A wire network of eight cells at flux 1/8 per square

· · 1 2 ·
· · 3 4 5
6 6 7 · ·
6 8 · · ·

Equal digits mark the unit squares of one cell, and thin wires follow the cells' outlines. With f = 1/8 flux quanta per square, bound the lowest eigenvalue λ of (−i d/ds − a)², where a is the vector potential along a wire and junctions are Kirchhoff. In a superconductor, λ sets the Little–Parks shift of Tc.

Bounds are rounded outwards (lower ones down, upper ones up). Percentages come from the printed bounds.

From the picture's lower left corner, the junctions are at A(3, 4), B(2, 3), C(3, 3), D(4, 3), E(2, 2), F(3, 2), G(4, 2), H(2, 1), I(1, 0). A ring of length P whose flux is δ from an integer costs at least (2πδ/P)². Share out each wire's kinetic energy among rings:

cells enclosed | wires | P | flux | level | share | share×level ≥
2 | AC AD CD | 4 | 1/8 | π²/256 | 1/2 | 0.0192
3 | BC BE CF EF | 4 | 1/8 | π²/256 | 1/2 | 0.0192
5 | DG DG′ | 4 | 1/8 | π²/256 | 1/2 | 0.0192
8 | HI HI′ | 4 | 1/8 | π²/256 | 1/2 | 0.0192
6, 7 | EF EI FH HI′ | 10 | 1/2 | π²/100 | 1/2 | 0.0493
6, 8 | EH EI HI | 8 | 1/2 | π²/64 | 1/2 | 0.0771
1, 2, 4, 5 | AB AD BC CF DG′ FG | 10 | 1/2 | π²/100 | 1/2 | 0.0493
1, 3, 4, 7 | AB AC BE CD DG EH FG FH | 10 | 1/2 | π²/100 | 1/2 | 0.0493

No wire's shares may exceed 1 in all, and each wire collects share×level from every ring through it. The phase θ is for later.

wire | cells beside it | ℓ | θ = 2πf∫x dy | share used | cost per probability
AB | 1 | 2 | −π/2 | 1 | 0.0493 + 0.0493 = 0.0986
AC | 1, 2 | 1 | −3π/4 | 1 | 0.0192 + 0.0493 = 0.0685
AD | 2 | 2 | −π | 1 | 0.0192 + 0.0493 = 0.0685
BC | 1, 3 | 1 | 0 | 1 | 0.0192 + 0.0493 = 0.0685
BE | 3 | 1 | −π/2 | 1 | 0.0192 + 0.0493 = 0.0685
CD | 2, 4 | 1 | 0 | 1 | 0.0192 + 0.0493 = 0.0685
CF | 3, 4 | 1 | −3π/4 | 1 | 0.0192 + 0.0493 = 0.0685
DG | 4, 5 | 1 | −π | 1 | 0.0192 + 0.0493 = 0.0685
DG′ | 5 | 3 | −5π/4 | 1 | 0.0192 + 0.0493 = 0.0685
EF | 3, 7 | 1 | 0 | 1 | 0.0192 + 0.0493 = 0.0685
EH | 6, 7 | 1 | −π/2 | 1 | 0.0771 + 0.0493 = 0.1264
EI | 6 | 5 | 0 | 1 | 0.0493 + 0.0771 = 0.1264
FG | 4 | 1 | 0 | 1 | 0.0493 + 0.0493 = 0.0986
FH | 7 | 2 | −3π/4 | 1 | 0.0493 + 0.0493 = 0.0986
HI | 8 | 2 | −π/2 | 1 | 0.0192 + 0.0771 = 0.0963
HI′ | 6, 8 | 2 | −π/4 | 1 | 0.0192 + 0.0493 = 0.0685

The cheapest wire bounds the whole, so λ ≥ 0.0685, set by AC, AD, BC, BE, CD, CF, DG, DG′, EF and HI′. From above, London's trial state has constant modulus. If its phase winds (0, 0, 0, 0, 0, 0, 0, 0) times around the cells, its loop currents 2πj obey Kirchhoff's equations, with lengths as resistances and winding − flux as the source:

4j₁ − j₂ − j₃ = −1/8
−j₁ + 4j₂ − j₄ = −1/8
−j₁ + 4j₃ − j₄ − j₇ = −1/8
−j₂ − j₃ + 4j₄ − j₅ = −1/8
−j₄ + 4j₅ = −1/8
8j₆ − j₇ − 2j₈ = −3/8
−j₃ − j₆ + 4j₇ = −1/8
−2j₆ + 4j₈ = −1/8

Thus j ≈ (−0.070618, −0.069819, −0.087653, −0.083659, −0.052165, −0.072691, −0.071336, −0.067595), and Σj×(right side) ≈ 0.09011. Times 4π², over the total length 27, this gives λ ≤ 0.1318. The windings (0, 0, 0, 0, 0, 1, 0, 0) give the next-lowest value, 0.1365.

Solving on each wire gives an exact count. The levels below k² number Σ⌊kℓ/π⌋ plus the negative pivots of the Hermitian matrix with diagonal Σ cot kℓ and off-diagonals −Σexp(iθ)/sin kℓ.

Here every kℓ is below π, so only the pivots count.

k | pivots, A to I | count
0.3455 | 5.20, 6.29, 7.33, 4.94, 6.20, 5.84, 1.03, 1.50, 0.0018 | 0
0.3456 | 5.19, 6.29, 7.33, 4.94, 6.20, 5.84, 1.03, 1.49, −0.0049 | 1

The count gives 0.119370 ≤ λ ≤ 0.119440. The rings reach 57% of that upper bound, and London's exceeds it by 10%.

The three methods at this and other fields:

flux f | rings' bound, best shares | λ | London's bound | windings
1/12 | 0.0326 | 0.0571 to 0.0572 | 0.0586 | (0, 0, 0, 0, 0, 0, 0, 0)
1/8 | 0.0688 | 0.119370 to 0.119440 | 0.132 | (0, 0, 0, 0, 0, 0, 0, 0)
1/6 | 0.0685 | 0.146 to 0.147 | 0.169 | (0, 0, 0, 0, 0, 1, 0, 0)
1/4 | 0.0598 | 0.134 to 0.135 | 0.304 | (0, 0, 0, 1, 0, 1, 0, 0)
1/3 | 0.0636 | 0.177 to 0.178 | 0.403 | (0, 0, 1, 0, 0, 1, 0, 0)
5/12 | 0.0660 | 0.212 to 0.213 | 0.484 | (1, 0, 0, 1, 0, 2, 0, 0)
1/2 | 0.143 | 0.206 to 0.207 | 0.474 | (0, 1, 1, 0, 1, 2, 0, 0)